Temple's inequality by Wick ordering in two dimensions

(a) A particle in two dimensions has H = −∇² + V with V = x⁴/10 + x³y/10 + y⁴/5 + y² (ħ²/2m = 1). E₀ is its lowest energy. Enclose E₀ from the mean and variance of H in a Gaussian.
(b) As in (a), with V = x⁴/10 + x³y/10 + y⁴/5 + x² + y².
(c) As in (a), with V = x⁴/10 + x³y/10 + y⁴/5 + 4x² + y².

Bounds are rounded outwards (lower ones down, upper ones up), and energy variances are rounded up. Gaps and percentages come from the rounded numbers as printed.

(a) The ground state is unchanged by every reversal of coordinates that keeps V; let E₁ be the next such level. With V₀ = 4x²/9 + y²,
  V − V₀ = (1/10)(x² + xy/2 − y²/2 − 20/9)² + (7/40)(xy/7 + y² − 40/63)² + (1/14)(xy + 16/9)² − 64/81
V₀'s first such excited state is the one that grows as x² times its Gaussian, at 2/3 + 1 + 4/3 + 4/3 = 13/3, so E₁ ≥ 13/3 − 64/81 > 7/2 = ρ. If E₁ ≥ ρ, then (H − E₀)(H − ρ) ≥ 0, so a state of mean energy η < ρ and variance σ² gives Temple's bounds η − σ²/(ρ − η) ≤ E₀ ≤ η.

If a Gaussian φ² gives x the variance α, the Wick powers :x²: = x² − α, :x³: = x³ − 3αx and :x⁴: = x⁴ − 6αx² + 3α² are orthogonal, with ⟨(:xⁿ:)²⟩ = n!αⁿ. Mixed powers are their products. In them, the constant term of Hφ/φ is η and the rest gives σ².

Take φ = e^(−x²/2 − y²/2), with variances (1/2, 1/2). Then
  Hφ/φ = x⁴/10 + x³y/10 + y⁴/5 − x² + 2
    = (1/10):x⁴: + (1/10):x³y: + (1/5):y⁴: − (7/10):x²: + (3/20):xy: + (3/5):y²: + 69/40
  σ² = (1/10)²(3/2) + (1/10)²(3/8) + (1/5)²(3/2) + (7/10)²(1/2) + (3/20)²(1/4) + (3/5)²(1/2) ≤ 0.51
with 48% of that from :x²:. So η = 69/40 and E₀ ≥ 69/40 − 0.51/(7/2 − 69/40) = 4083/2840 > 1.437.

Take φ = e^(−3x²/8 − 5y²/8), with variances (2/3, 2/5). Then
  Hφ/φ = x⁴/10 + x³y/10 + y⁴/5 − 9x²/16 − 9y²/16 + 2
    = (1/10):x⁴: + (1/10):x³y: + (1/5):y⁴: − (13/80):x²: + (1/5):xy: − (33/400):y²: + 611/375
  σ² = (1/10)²(128/27) + (1/10)²(32/45) + (1/5)²(384/625) + (13/80)²(8/9) + (1/5)²(4/15) + (33/400)²(8/25) ≤ 0.116
with 41% of that from :x⁴:. So η = 611/375 and E₀ ≥ 611/375 − 0.116/(7/2 − 611/375) > 1.567.

So 1.567 ≤ E₀ ≤ 1.630, a gap of 3.9% of the zero-point energy. Numerically (uncertified) E₀ ≈ 1.6056. On the same scale the lower bounds 1.437 and 1.567 miss it by 11% and 2.4%, and the upper bounds 1.725 and 1.630 by 7.4% and 1.5%.

(b) With V₀ = x² + y²,
  V − V₀ = (1/10)(x² + xy/2 − 5y²/4)² + (7/160)(10xy/7 + y²)² + 19x²y²/140
V₀'s first such excited state is the one that grows as x² times its Gaussian, at 1 + 1 + 2 + 2 = 6, so E₁ ≥ 6 = ρ.

Take φ = e^(−x²/2 − 3y²/4), with variances (1/2, 1/3). Then
  Hφ/φ = x⁴/10 + x³y/10 + y⁴/5 − 5y²/4 + 5/2
    = (1/10):x⁴: + (1/10):x³y: + (1/5):y⁴: + (3/10):x²: + (3/20):xy: − (17/20):y²: + 89/40
  σ² = (1/10)²(3/2) + (1/10)²(1/4) + (1/5)²(8/27) + (3/10)²(1/2) + (3/20)²(1/6) + (17/20)²(2/9) ≤ 0.239
with 67% of that from :y²:. So η = 89/40 and E₀ ≥ 89/40 − 0.239/(6 − 89/40) = 65283/30200 > 2.1616.

Take φ = e^(−11x²/20 − 3y²/5), with variances (5/11, 5/12). Then
  Hφ/φ = x⁴/10 + x³y/10 + y⁴/5 − 21x²/100 − 11y²/25 + 23/10
    = (1/10):x⁴: + (1/10):x³y: + (1/5):y⁴: + (69/1100):x²: + (3/22):xy: + (3/50):y²: + 63521/29040
  σ² = (1/10)²(15000/14641) + (1/10)²(625/2662) + (1/5)²(625/864) + (69/1100)²(50/121) + (3/22)²(25/132) + (3/50)²(25/72) ≤ 0.048
with 60% of that from :y⁴:. So η = 63521/29040 and E₀ ≥ 63521/29040 − 0.048/(6 − 63521/29040) > 2.1747.

So 2.1747 ≤ E₀ ≤ 2.1874, a gap of 0.58% of the zero-point energy. Numerically (uncertified) E₀ ≈ 2.18272. On the same scale the lower bounds 2.1616 and 2.1747 miss it by 0.97% and 0.37%, and the upper bounds 2.2250 and 2.1874 by 1.9% and 0.21%.

(c) With V₀ = 4x² + 9y²/4,
  V − V₀ = (1/10)(x² + xy/2 − y²/2)² + (7/40)(xy/7 + y² − 25/7)² + (1/14)(xy + 5/4)² − 75/32
V₀'s first such excited state is the one that grows as y² times its Gaussian, at 2 + 3/2 + 3 + 3 = 19/2, so E₁ ≥ 19/2 − 75/32 > 71/10 = ρ.

Take φ = e^(−x² − 5y²/8), with variances (1/4, 2/5). Then
  Hφ/φ = x⁴/10 + x³y/10 + y⁴/5 − 9y²/16 + 13/4
    = (1/10):x⁴: + (1/10):x³y: + (1/5):y⁴: + (3/20):x²: + (3/40):xy: − (33/400):y²: + 12559/4000
  σ² = (1/10)²(3/32) + (1/10)²(3/80) + (1/5)²(384/625) + (3/20)²(1/8) + (3/40)²(1/10) + (33/400)²(8/25) ≤ 0.0315
with 78% of that from :y⁴:. So η = 12559/4000 and E₀ ≥ 12559/4000 − 0.0315/(71/10 − 12559/4000) > 3.1317.

So 3.1317 ≤ E₀ ≤ 3.1398, a gap of 0.26% of the zero-point energy. Numerically (uncertified) E₀ ≈ 3.13654. On the same scale the lower bound misses it by 0.15%, and the upper by 0.10%.